A strict-correlation bound on the ground state of four electrons hopping on 10 sites of a simple cubic lattice

A finite lattice model has four spin-polarized electrons, at most one per site. The sites are A (1,1,0), B (2,1,0), C (2,0,1), D (0,1,1), E (1,1,1), F (2,1,1), G (2,2,1), H (1,3,1), J (2,3,1), K (3,3,1). The Coulomb pair energy 60/r is rounded to w = 60, 42, 35, 30, 27, 24, 21, 20, 19, 17 at squared distances r² = 1, 2, 3, 4, 5, 6, 8, 9, 10, 13. A uniform field, adding 18 per unit of the first coordinate, gives the rounded site energies v = A 18, B 36, C 36, D 0, E 18, F 36, G 36, H 18, J 36, K 54. With n_i counting the particles on site i, the Hamiltonian is Ĥ = T + Σ v_i n_i + W, where W is the total repulsion and T hops with amplitude −t = −20 along the bonds AB, AE, BF, CF, DE, EF, FG, GJ, HJ, JK. E₀ is its lowest eigenvalue.

Bounds are rounded outwards (lower ones down, upper ones up). Gaps come from the printed numbers.

The pair energies are
   B  C  D  E  F  G  H  J  K
A 60 35 42 60 42 35 27 24 20
B    42 27 42 60 42 24 27 24
C       27 42 60 30 19 20 19
D          60 30 27 27 21 17
E             60 42 30 27 21
F                60 27 30 27
G                   42 60 42
H                      60 30
J                         60

Upper bounds. Without hopping, the best configuration (list of occupied sites) is CDHK, with repulsion 27 + 19 + 19 + 27 + 17 + 30 = 139 and site energy 108, so E₀ ≤ 247. A trial vector from diagonalizing 210 states gives E₀ ≤ 180.59, with ⟨n⟩ = A 0.62, B 0.28, C 0.60, D 0.93, E 0.16, F 0.34, G 0.10, H 0.43, J 0.44, K 0.10. Gaps are relative to the 66.41 that hopping gains.

Lower bounds. For any potential u, Ĥ = (T + Σ (v_i + u_i) n_i) + (W − Σ u_i n_i). The first part describes free fermions, and is at least the sum of its lowest filled levels, which are rounded down here. The second is classical, and is at least its minimum over the 210 configurations.
1. Take u = 0. The filled levels sum to −24.36 − 4.52 + 0.42 + 12.53 = −15.93. The classical minimum is 139, at CDHK. So E₀ ≥ 123.07 (gap 87%).
2. Take u = −v, which leaves bare hopping. The filled levels sum to −48.49 − 34.29 − 18.32 − 11.76 = −112.86. The classical minimum is 139 + 108 = 247, at CDHK. So E₀ ≥ 134.14 (gap 70%).
3. Take the mean field of the trial occupations, Σ_{j≠i} w_ij ⟨n_j⟩, rounded and shifted: u = (33, 48, 13, 0, 86, 55, 57, 13, 11, 7). The filled levels sum to −4.25 + 12.15 + 31.00 + 42.07 = 80.97. The classical minimum is 213 − 198 = 15, at BEGK. So E₀ ≥ 95.97 (gap 127%).
4. Maximize over u, which is Kohn–Sham theory with the strictly correlated functional, and round: u = (38, 29, 17, 39, 61, 37, 35, 20, 14, 0). The filled levels sum to 13.70 + 19.45 + 34.67 + 43.20 = 111.02. The classical minimum is 169 − 108 = 61, at ACDJ (tied with ADFH, ADFJ, BCDH, BDEH, BDEJ, BDHK, BEHK and CDGH). So E₀ ≥ 172.02 (gap 13%).

Before u is rounded, mixtures of the free ground states and of the classical minima share one density, A 0.51, B 0.31, C 0.40, D 0.86, E 0.22, F 0.36, G 0.17, H 0.53, J 0.47, K 0.16 (uncertified; rounding makes them total 3.99). The determinant of the filled levels is itself a trial state, with energy at most 184.3. The gap of 8.57 has two sources: the trial vector lies 1.99 above step 4's sum of levels and 6.58 above its classical minimum. Eight of the vector's likeliest configurations are
configuration | repulsion W | Σu | W − Σu above its minimum | probability
ACDJ | 35 + 42 + 24 + 27 + 20 + 21 = 169 | 108 | 0 | 0.141
ACDH | 35 + 42 + 27 + 27 + 19 + 27 = 177 | 114 | 2 | 0.119
ADFJ | 42 + 42 + 24 + 30 + 21 + 30 = 189 | 128 | 0 | 0.090
ADFH | 42 + 42 + 27 + 30 + 27 + 27 = 195 | 134 | 0 | 0.085
BCDJ | 42 + 27 + 27 + 27 + 20 + 21 = 164 | 99 | 4 | 0.068
BCDH | 42 + 27 + 24 + 27 + 19 + 27 = 166 | 105 | 0 | 0.067
ACDK | 35 + 42 + 20 + 27 + 19 + 17 = 160 | 94 | 5 | 0.031
BDFH | 27 + 60 + 24 + 30 + 27 + 27 = 195 | 125 | 9 | 0.028

Changing the hopping, with u optimized anew and each gap relative to that hopping's gain:
t | E₀ ≥, with u = 0 | E₀ ≥, best u | E₀ ≤ | gap
1 | 192.8 | 246.754 | 246.841 | 55%
3 | 191.4 | 244.67 | 245.55 | 61%
10 | 171.9 | 220.00 | 225.01 | 23%
20 | 123.0 | 172.02 | 180.59 | 13%
30 | 69.9 | 120.58 | 130.57 | 8.6%
100 | −319.7 | −263.39 | −250.41 | 2.6%